Temple and Lehmann bounds for a sum of inverse powers in the d wave

In the continuum in three dimensions, H = −∇² + V(r) (ħ = 1, mass ½), with V(r) = −2/r − 1/r^(3/2). Bound the lowest level E with ℓ = 2, using N-term polynomials in r times r³ e^(−0.4r) or in r² times r³ e^(−0.025r²) as reduced radial functions. Errors are relative to the binding energy.

Bounds are rounded outwards (lower ones down, upper ones up), and Temple's parameter ρ is rounded down. Errors and the gap come from the printed numbers.

Temple's bound, E ≥ ⟨H⟩ − σ²/(ρ − ⟨H⟩) with σ² = ⟨H²⟩ − ⟨H⟩², follows from (H − E)(H − ρ) ≥ 0. It needs a ρ above ⟨H⟩ and no higher than the rest of this sector's spectrum. Interval arithmetic shows V + 6/r² ≥ −0.07815 + 0.011189/sinh²(0.1r) − 0.2784 sech²(0.1r). That Pöschl–Teller potential, a constant plus α²s(s − 1)/sinh²(αr) − α²b(b + 1) sech²(αr) with α = 0.1, s = 1.67 and b = 4.8, adds −α²(b − s − 2n)² to that constant for n nodes. It therefore has its second level at −0.07815 − (0.1·1.13)² ≈ −0.09092, so take ρ = −0.091. For reference, node counting gives −0.159890190 < E < −0.159890189. The tables give the N-term Ritz upper bound, that state's variance and Temple bound, and Lehmann's lower bound. Brackets give errors from the middle of the node count's interval.

For u = r³ e^(−0.4r), Hu/u = −1/r^(3/2) + 0.4/r − 0.16. ⟨1/r^(3/2)⟩ = 21√5 √π/1600 ≈ 0.052018671 and ⟨1/r⟩ = 2/15 ≈ 0.13333333, so ⟨H⟩ ≈ −0.1586853. The square is 1/r³ − 0.8/r^(5/2) + 0.16/r² + 0.32/r^(3/2) − 0.128/r + 0.0256, so ⟨H²⟩ ≈ 0.0042667 − 0.0073982 + 0.0034133 + 0.0166460 − 0.0170667 + 0.0256000 ≈ 0.0254611 and σ² ≈ 0.0002801. Temple subtracts 0.0002801/0.06769 ≈ 0.004138.
With u normalized and ru added, the matrices of 1, H and H² are S ≈ [[1, 8.75], [8.75, 87.5]], H ≈ [[−0.158685, −1.35763], [−1.35763, −12.4057]] and G ≈ [[0.0254611, 0.216831], [0.216831, 1.91708]]. From the unrounded entries, Ritz's equation is λ² + 0.2315155λ + 0.01146997 ≈ 0. Lehmann's bound, the best Temple bound in the span, is the root below ρ of det(G − ρH − λ(H − ρS)), here λ² + 0.1682786λ + 0.001134090 ≈ 0.
N | Ritz | its σ² | its Temple bound | Lehmann
1 | −0.15868 (0.76%) | 0.000280 | −0.1629 (1.9%) | −0.1629 (1.9%)
2 | −0.15968 (0.13%) | 0.000128 | −0.1616 (1.1%) | −0.1613 (0.88%)
3 | −0.159840 (0.031%) | 0.0000586 | −0.16070 (0.51%) | −0.16039 (0.31%)
4 | −0.159874 (0.010%) | 0.0000301 | −0.16032 (0.27%) | −0.16019 (0.19%)
6 | −0.1598874 (0.0017%) | 0.0000102 | −0.16004 (0.094%) | −0.159990 (0.062%)
8 | −0.15988949 (0.00044%) | 4.38×10⁻⁶ | −0.159954 (0.040%) | −0.159932 (0.026%)
At N = 8 (60 ms), the Ritz state's innermost 1% of probability carries 94% of σ², and its outermost 1% carries under 1%. The node count's ρ = −0.0846 would take Lehmann's bound to −0.159920 (0.019%).

For u = r³ e^(−0.025r²), Hu/u = −1/r^(3/2) − 2/r + 0.35 − 0.0025r². ⟨1/r^(3/2)⟩ ≈ 0.0511722, ⟨1/r⟩ = 8√5/(75√π) ≈ 0.134567 and ⟨r²⟩ = 70, so ⟨H⟩ ≈ −0.145306. The square is 1/r³ + 4/r^(5/2) + 4/r² − 0.7/r^(3/2) − 1.4/r + 0.1225 + 0.005√r + 0.01r − 0.00175r² + 0.00000625r⁴, so ⟨H²⟩ ≈ 0.0033642 + 0.0322424 + 0.0800000 − 0.0358206 − 0.1883939 + 0.1225000 + 0.0140724 + 0.0807402 − 0.1225000 + 0.0393750 ≈ 0.025580 and σ² ≈ 0.004466. Temple subtracts 0.004466/0.05431 ≈ 0.08223.
Adding r²u gives S ≈ [[1, 70], [70, 6300]], H ≈ [[−0.145306, −10.2125], [−10.2125, −750.429]] and G ≈ [[0.0255797, 1.69939], [1.69939, 128.361]]. From the unrounded entries, Ritz's equation is λ² + 0.168648λ + 0.00339041 ≈ 0. Lehmann's is λ² + 0.0907193λ − 0.0290190 ≈ 0.
N | Ritz | its σ² | its Temple bound | Lehmann
1 | −0.145 (9.3%) | 0.00447 | −0.228 (43%) | −0.228 (43%)
2 | −0.145 (9.3%) | 0.00442 | −0.227 (42%) | −0.222 (39%)
3 | −0.1551 (3.0%) | 0.00290 | −0.201 (26%) | −0.186 (16%)
4 | −0.1554 (2.8%) | 0.00293 | −0.201 (26%) | −0.185 (16%)
6 | −0.1578 (1.3%) | 0.00223 | −0.192 (20%) | −0.175 (9.5%)
8 | −0.1587 (0.74%) | 0.00176 | −0.185 (16%) | −0.171 (6.9%)
At N = 8 (90 ms), the Ritz state's innermost 1% of probability carries 69% of σ², and its outermost 1% carries 2%.

With ρ = −0.091, the tables give at best −0.159932 ≤ E ≤ −0.15988949, a gap of 0.027%.